Local-energy lower bounds in the M = 0⁻ sector of charges −3, −2, +3 with masses 1, 4, 1 in a plane

Particles 1, 2 and 3 have charges −3, −2, +3 and masses 1, 4, 1, and move in a continuous plane, with 1/r potentials. With ħ = 1,
H = p₁²/2 + p₂²/8 + p₃²/2 − 9/r₁ − 6/r₂ + 6/r₁₂,
where r₁ and r₂ are measured from particle 3 and p₃ = −p₁ − p₂.
The M = 0⁻ sector has angular momentum 0 and odd parity under reflection. It has no s orbitals, so its continuum starts at E∞ = −9, the 2p energy of the pair (1, 3), whose reduced mass is 0.5. Bound the bottom E₁ of its spectrum from below without knowing any higher level, with gaps relative to |E∞|.

Bounds and the final range are rounded outwards (lower ends down, upper ends up). Gaps come from the printed numbers.

Barta's inequality. Every function of the sector is A times a function of r₁, r₂, r₁₂, with A = x₁y₂ − y₁x₂. Take φ = N exp(−S) with N = A, which needn't be normalizable. Writing ψ = φf gives ⟨H⟩ = ∫ |φ|² Σᵢ|∇ᵢf|²/(2mᵢ) + ⟨Hφ/φ⟩, so E₁ is at least the infimum of the local energy Hφ/φ = V + Σᵢ(ΔᵢS − |∇ᵢS|² + 2∇ᵢS·∇ᵢN/N)/(2mᵢ), as the kinetic energy annihilates N. The poles of the potential V cancel if S's slope in each distance is exactly that pair's reduced mass times its attraction, divided by ½ (in a plane) plus the order of N's zero where that pair meets, here 0.5 × 9/1.5, 0.8 × 6/1.5 and −0.8 × 6/1.5. That gives S₀ = 3r₁ + 3.2r₂ − 3.2r₁₂ and, with θᵢ the angle at particle i,
Hφ/φ = −21.8 + 9.6 cos θ₁ + 2.56 cos θ₂ − 9.6 cos θ₃.
This is least on a straight line, since a stationary triangle would need all three cosines' coefficients to share a strict sign. With particle 1, 2 or 3 in the middle it is −38.44, −24.36 or −0.04, so E₁ ≥ −38.44. Dropping the repulsion and p₃² gives −50, which is worse. From above, 126 Hylleraas terms give E₁ ≤ −9.060.

Cubic corrections. Take S = S₀ + P/(ℓ² + r₁² + r₂²) with ℓ = 0.7, where the cubic P leaves those slopes unchanged wherever two particles meet. Hφ/φ is concave in P, so the best P solves a convex problem. Its terms were dropped one at a time, always the one least missed on a sample of triangles. The table admits them in the reverse order, and gives the best bound so far:
term added | E₁ ≥ | gap/|E∞|
r₁₂² | −38.44 | 3.3
r₂(r₁² − r₁₂²) | −28.5 | 2.2
r₁³ | −26.3 | 1.9
r₁(r₂² − r₁₂²) | −25.8 | 1.9
[r₁r₂(r₁ + r₂ − r₁₂) + r₁₂(r₁² + r₂²)/2] | −25.3 | 1.8
r₁₂³ | −23.7 | 1.6
r₂³ | −18.7 | 1.1
r₁₂(r₁² − r₂²) | −18.14 | 1.0
r₂² | −16.91 | 0.87
r₁² | −16.65 | 0.84
With all the terms, ℓ = 0.3 gives −18.14, ℓ = 2 gives −21.6 and ℓ = 6 gives −31.4.

Certificates. Clearing denominators turns Hφ/φ − E into a polynomial of degree 11, and its Bernstein coefficients are checked to be nonnegative on boxes of size and shape that cover all triangles, however large. With P's coefficients rounded, which can cost a little,
P = 1.3r₁₂² − 1.7r₂(r₁² − r₁₂²) proves E₁ ≥ −28.7;
P = 2.03r₁₂² − 3.13r₁³ − 2.84r₂³ − 3.2r₁₂³ − 4.16r₁(r₂² − r₁₂²) − 4.83r₂(r₁² − r₁₂²) + 5.19[r₁r₂(r₁ + r₂ − r₁₂) + r₁₂(r₁² + r₂²)/2] proves E₁ ≥ −18.72;
P = 1.8r₂² + 1.7r₁₂² − 3.3r₁³ − 2.3r₂³ − 2.6r₁₂³ − 3.3r₁(r₂² − r₁₂²) − 4.7r₂(r₁² − r₁₂²) + 1.6r₁₂(r₁² − r₂²) + 4.8[r₁r₂(r₁ + r₂ − r₁₂) + r₁₂(r₁² + r₂²)/2] proves E₁ ≥ −17.26. On a few triangles, the local energy of S₀ compares as follows with that for the last P, whose three parts use the unrounded slopes:
r₁, r₂, r₁₂ | Hφ/φ for S₀ | S's three slopes | V | terms linear in S | quadratic term | Hφ/φ
0.2, 0.4, 0.4 | −19.6 | 2.84, 3.87, −0.232 | −45.0 | 55.4 | −19.9 | −9.5
0.2, 1, 0.8 | −38.4 | 2.95, 1.21, 0.920 | −43.50 | 46.58 | −11.25 | −8.17
0.2, 1, 1.2 | −0.04 | 3.41, 1.71, 0.533 | −46.00 | 53.44 | −9.87 | −2.43
0.4, 0.2, 0.2 | −24.4 | 1.55, 3.97, −0.939 | −22.5 | 42.1 | −18.4 | 1.2
0.4, 0.6, 0.8 | −10.6 | 2.48, 3.01, 0.887 | −25.00 | 22.58 | −12.55 | −14.97
0.6, 0.8, 1 | −14.0 | 1.82, 2.10, 1.32 | −16.500 | 9.947 | −9.155 | −15.708
0.8, 1, 0.2 | −38.4 | 1.26, 2.99, −1.87 | 12.8 | −6.2 | −14.1 | −7.5
1, 0.4, 0.8 | −20.0 | −0.0174, 3.42, 1.78 | −16.50 | 18.94 | −8.76 | −6.32

What holds the cubic bound down at ℓ = 0.7. The dual optimum (uncertified) is a distribution over the triangles where Hφ/φ is least. Each row merges nearby triangles and shows the heaviest:
weight | r₁, r₂, r₁₂
53% | 0.63, 0.70, 1.05
17% | 0.276, 0.276, ≈ 0 (flat)
16% | infinitely large, as 1.00 : 1.00 : ≈ 0 (flat)
7% | infinitely large, as ≈ 0 : 1.00 : 1.00 (flat)
6% | 0.730, ≈ 0, 0.730 (flat)
1% | ≈ 0, 0.719, 0.719 (flat)
< 1% | all others

Higher degrees. Take S = S₀ + P/(ℓ² + r₁² + r₂²)ⁿ, with P of degree 2n + 1 and ℓ from a coarse scan:
n | coefficients | ℓ | E₁ ≥ | gap/|E∞| | seconds
1 | 10 | 0.7 | −16.65 | 0.84 | 0.7
2 | 40 | 1 | −9.909 | 0.094 | 2
3 | 98 | 1 | −9.167 | 0.012 | 20
So −9.167 ≤ E₁ ≤ −9.060. The binding energy lies between 0.060 and 0.167.